Intensity-dependent Rabi model: which of two sectors lies lower

A doublet (σz = ±1, σ₊ = σ₋† = |↑⟩⟨↓|) couples to an untruncated oscillator a. In units of a's quantum,
H = a†a + 2.5σz + 0.4(a√(a†a) + √(a†a)a†)(σ₊ + σ₋).
E₁ is the lowest energy among the states that H connects to |0,↓⟩ (no quanta), and E₂ the same for |0,↑⟩. Enclose E₂ − E₁.

Bounds are rounded outwards (lower ones down, upper ones up), and pivots are rounded down. Gaps come from the printed numbers.

First sector. a√(a†a)σ₊ annihilates |0,↓⟩, and √(a†a)a†σ₊ and √(a†a)a†σ₋ alternately generate |0,↓⟩, |1,↑⟩, |2,↓⟩, |3,↑⟩, |4,↓⟩, …. In this chain d(n) = ⟨n|H|n⟩ and β(n) = ⟨n−1|H|n⟩², counting sites from 0.
|2j,↓⟩: d(2j) = 2j − 2.5, β(2j) = 0.16(2j)².
|2j+1,↑⟩: d(2j+1) = (2j+1) + 2.5 = 2j + 3.5, β(2j+1) = 0.16(2j+1)².
Thus d = −2.5, 3.5, −0.5, 5.5, 1.5, 7.5, 3.5, 9.5, … and β = 0, 0.16, 0.64, 1.44, 2.56, 4, 5.76, 7.84, ….

Second sector. a√(a†a)σ₋ annihilates |0,↑⟩, and √(a†a)a†σ₋ and √(a†a)a†σ₊ alternately generate |0,↑⟩, |1,↓⟩, |2,↑⟩, |3,↓⟩, |4,↑⟩, ….
|2j,↑⟩: d(2j) = 2j + 2.5, β(2j) = 0.16(2j)².
|2j+1,↓⟩: d(2j+1) = (2j+1) − 2.5 = 2j − 1.5, β(2j+1) = 0.16(2j+1)².
Thus d = 2.5, −1.5, 4.5, 0.5, 6.5, 2.5, 8.5, 4.5, … and β = 0, 0.16, 0.64, 1.44, 2.56, 4, 5.76, 7.84, ….

In the first sector, ψ = (50, −4, 2) has Σψ² = 2520 and Σdψ² = −6250 + 56 − 2 = −6196, and the links subtract 2(200√0.16 + 8√0.64) ≥ 172.8, so ⟨H⟩ ≤ (−6196 − 172.8)/2520 ≤ −2.527. For any weight q > 0, a link can lower the energy by at most qψ(n)² + (β/q)ψ(n−1)², by a completed square. So H ≥ diag R, with R(n) = d(n) − q(n) − β(n+1)/q(n+1) and q(0) = 0. In the second sector, q(2j) = 0.64(2j) and q(2j+1) = 0.5(2j+1) give
R(2j) = 2j + 2.5 − 0.64(2j) − 0.32(2j+1) = 0.08j + 2.18,
R(2j+1) = 2j − 1.5 − 0.5(2j+1) − 0.25(2j+2) = 0.5j − 2.5.
Beyond site 3, R(n) ≥ R(5) = −1.5 ≥ x = −1.669, so there the pivots of H − x, eliminated inwards by p(n) = d(n) − x − β(n+1)/p(n+1), are at least q(n). From q(4) = 2.56, rounding down:
p(3): 2.169 − 2.56/2.56 → 1.169
p(2): 6.169 − 1.44/1.169 → 4.937
p(1): 0.169 − 0.64/4.937 → 0.039
p(0): 4.169 − 0.16/0.039 → 0.066
All are positive, so E₂ ≥ −1.669 > −2.527 ≥ E₁.

Conversely, for E₂, ψ = (2, −20, 3, −2) has Σψ² = 417 and Σdψ² = 10 − 600 + 40.5 + 2 = −547.5, and the links subtract 2(40√0.16 + 60√0.64 + 6√1.44) ≥ 142.4, so ⟨H⟩ ≤ (−547.5 − 142.4)/417 ≤ −1.654. For E₁, q(2j) = 0.625(2j) and q(2j+1) = 0.625(2j+1) give
R(2j) = 2j − 2.5 − 0.625(2j) − 0.256(2j+1) = 0.238j − 2.756,
R(2j+1) = 2j + 3.5 − 0.625(2j+1) − 0.256(2j+2) = 0.238j + 2.363.
Beyond site 3, R(n) ≥ R(4) = −2.28 ≥ x = −2.53, and from q(4) = 2.5:
p(3): 8.03 − 2.56/2.5 → 7.006
p(2): 2.03 − 1.44/7.006 → 1.824
p(1): 6.03 − 0.64/1.824 → 5.679
p(0): 0.03 − 0.16/5.679 → 0.001
Hence 0.858 ≤ E₂ − E₁ ≤ −1.654 + 2.53 = 0.876.

With more digits, and the two gaps' sum relative to the splitting of about 0.870:
last site kept | E₁ | E₂ | both gaps/splitting | decided | time
1 | [−2.5291, −2.5265] | [−2.04, −1.53] | 0.59 | yes | 8 ms
2 | [−2.52898, −2.52800] | [−2.00, −1.64] | 0.41 | yes | 9 ms
3 | [−2.528184, −2.528159] | [−1.669, −1.655] | 0.016 | yes | 8 ms
4 | [−2.5281812, −2.5281735] | [−1.65825, −1.65752] | 8.5e-4 | yes | 7 ms
6 | [−2.52817558, −2.52817547] | [−1.658009, −1.657982] | 3.1e-5 | yes | 6 ms
So 0.870166 ≤ E₂ − E₁ ≤ 0.870194 from the last row, against 1 without the coupling. The last row's upper states have ⟨a†a⟩ ≈ 0.00691 and ⟨σz⟩ ≈ −0.990, against ⟨a†a⟩ ≈ 1.03 and ⟨σz⟩ ≈ −0.938 (uncertified).

With the couplings scaled by λ:
λ | E₂ − E₁
0.25 | [0.992, 0.993]
0.5 | [0.969, 0.970]
0.75 | [0.929, 0.930]
1 | [0.870, 0.871]